Ground-state bootstrap of a double well coupled to three harmonic modes

On the whole of ℝ⁴, with ħ = 1, H = ½(p_x² + p_y² + p_z² + p_w²) + V and
  V = 0.5(x² − 1)² + 0.25(y − x)² + (z − x²/4)² + 0.5(w − x²/2)².
Bound the ground energy E₀ on both sides.

Bounds, including derived ones, are rounded outwards (lower ones down, upper ones up). Widths, growth factors and percentages come from the printed numbers, and keep two significant digits.

Expanded, V = 0.6875x⁴ − 0.5x²z − 0.5x²w − 0.75x² − 0.5xy + 0.25y² + z² + 0.5w² + 0.5. The ground state is invariant under (x, y) → (−x, −y). The partial derivatives of V are
  V_x = 2.75x³ − xz − xw − 1.5x − 0.5y
  V_y = −0.5x + 0.5y
  V_z = −0.5x² + 2z
  V_w = −0.5x² + w
Stationarity, ⟨[H, O]⟩ = 0, gives
  O = xp_x: ⟨p_x²⟩ = 2.75⟨x⁴⟩ − ⟨x²z⟩ − ⟨x²w⟩ − 1.5⟨x²⟩ − 0.5⟨xy⟩
  O = yp_y: ⟨p_y²⟩ = −0.5⟨xy⟩ + 0.5⟨y²⟩
  O = zp_z: ⟨p_z²⟩ = −0.5⟨x²z⟩ + 2⟨z²⟩
  O = wp_w: ⟨p_w²⟩ = −0.5⟨x²w⟩ + ⟨w²⟩
  O = p_z: −0.5⟨x²⟩ + 2⟨z⟩ = 0
  O = p_w: −0.5⟨x²⟩ + ⟨w⟩ = 0
So E₀ = ⟨ε⟩, with ε = 2.0625x⁴ − 1.25x²z − 1.25x²w − 1.5x² − xy + 0.5y² + 2z² + w² + 0.5.

Every state has ⟨O†O⟩ ≥ 0, and the ground state also has ⟨O†[H, O]⟩ ≥ 0, as O cannot lower its energy. For O = ∂_x + W, with a polynomial W, these are ⟨P⟩ ≥ 0 and ⟨N⟩ ≥ 0, where
  P = xV_x + W² − W_x, N = ½V_xx − 2WV_x + 0.5|∇W|², and likewise in the other variables.

From below:
  O = ∂_x + 0.71x − 0.38y: P₁ = 2.75x⁴ − x²z − x²w − 0.9959x² − 1.0396xy + 0.1444y² − 0.71
  O = ∂_y − 0.38x + 0.59y: P₂ = 0.1444x² − 0.9484xy + 0.8481y² − 0.59
  O = ∂_z + 1.4z − 0.35x²: P₃ = 0.1225x⁴ − 1.48x²z + 3.96z² − 1.4
  O = ∂_w + w − 0.5x²: P₄ = 0.25x⁴ − 1.5x²w + 2w² − 1
  ε − 0.5P₁ − 0.5P₂ − 0.5P₃ − 0.5P₄ = 0.50125x⁴ − 0.01x²z − 1.07425x² − 0.006xy + 0.00375y² + 0.02z² + 2.35
This equals 1.75 + Σ vᵀGv, where the positive pivots of G's Gaussian elimination show that it is a sum of squares:
  v = (z, x², 1), G = [0.02, −0.005, 0; −0.005, 0.50125, −0.539125; 0, −0.539125, 0.6], pivots ≈ 0.020, 0.50, 0.019
  v = (y, x), G = [0.00375, −0.003; −0.003, 0.004], pivots ≈ 0.0038, 0.0016
Hence E₀ ≥ 1.75.

Give weight 1 to x and weight 2 to y, z, w and each momentum. Both conditions, for all O up to a total weight, and stationarity, for products of two such O, form a semidefinite program in the moments. Its least and greatest ⟨H⟩ bound E₀, and its duals are checked exactly. The width between the bounds is relative to the zero-point energy, E₀ − min V ≈ 2.26.

constraints | free moments | lower | upper | width | seconds
⟨V⟩ with position moments only | 11 | 0 | none | — | 0.01
weight 2, without ⟨O†[H, O]⟩ ≥ 0 | 8 | 1.78 | none | — | 0.02
weight 2 (10 operators) | 8 | 1.78 | 2.50 | 0.32 | 0.04
weight 3 (18 operators) | 24 | 2.245 | 2.39 | 0.064 | 0.07
weight 4 (54 operators) | 66 | 2.261136 | 2.261194 | 2.6×10⁻⁵ | 1
weight 5 (90 operators) | 176 | 2.2611542 | 2.26115552 | 5.8×10⁻⁷ | 16

Trial states give E₀ ≤ 2.335 (Hartree product) and E₀ ≤ 2.2611583 (20 oscillator states a variable). The bootstrap's upper bound passes the first at weight 4.

With constraints left out at weight 4, each bound's distance from the opposite end of the best interval, [2.2611542, 2.26115552], grows by the factor in brackets:

restriction | lower | upper
⟨O†O⟩ only without momenta | 2.11 (×7700) | 2.2704 (×230)
no O of weight 4 acts on x | 2.2513 (×500) | 2.356 (×2400)
no O of weight 4 acts on y | 2.26085 (×16) | 2.2622 (×26)
no O of weight 4 acts on z | 2.26099 (×8.5) | 2.26159 (×11)
no O of weight 4 acts on w | 2.26091 (×13) | 2.26187 (×18)

The same constraints bound other means. The further columns are uncertified.

mean of | certified at weight 4 | a loose optimum at weight 2, without ⟨O†[H, O]⟩ ≥ 0 | Hartree product state
z | [0.13382, 0.13385] | 0.27 | 0.12
w | [0.26764, 0.26770] | 0.54 | 0.23
x² | [0.53529, 0.53540] | 1.08 | 0.46
y² | [0.89378, 0.89390] | 1.29 | 0.71
z² | [0.37774, 0.37775] | 0.43 | 0.37
w² | [0.59067, 0.59070] | 0.79 | 0.55
xy | [0.24955, 0.24967] | 0.69 | 0 within 10⁻⁴
zw | [0.04663, 0.04665] | 0.14 | 0.027
y²w² | [0.54562, 0.54572] | not fixed | 0.39

O = 0.6x + y + 0.06xz + 0.1xw − 0.07x³ has zero mean, ⟨O[H, O]⟩ ≤ 0.6505 and ⟨O²⟩ ≥ 1.3506, so E₁ − E₀ ≤ 0.482 (diagonalization gives 0.479). A Gaussian with variances 0.4, 0.71, 0.35 and 0.5, centred at (0, 0, 0.1, 0.2), gives E₀ ≤ 2.374, above the best upper bound by 5.0% of the zero-point energy. The harmonic approximation min V + ½Σω, with min V ≈ 0 and ω ≈ 0.65, 0.90, 1.35, 2.54, gives 2.72, which is provably too high.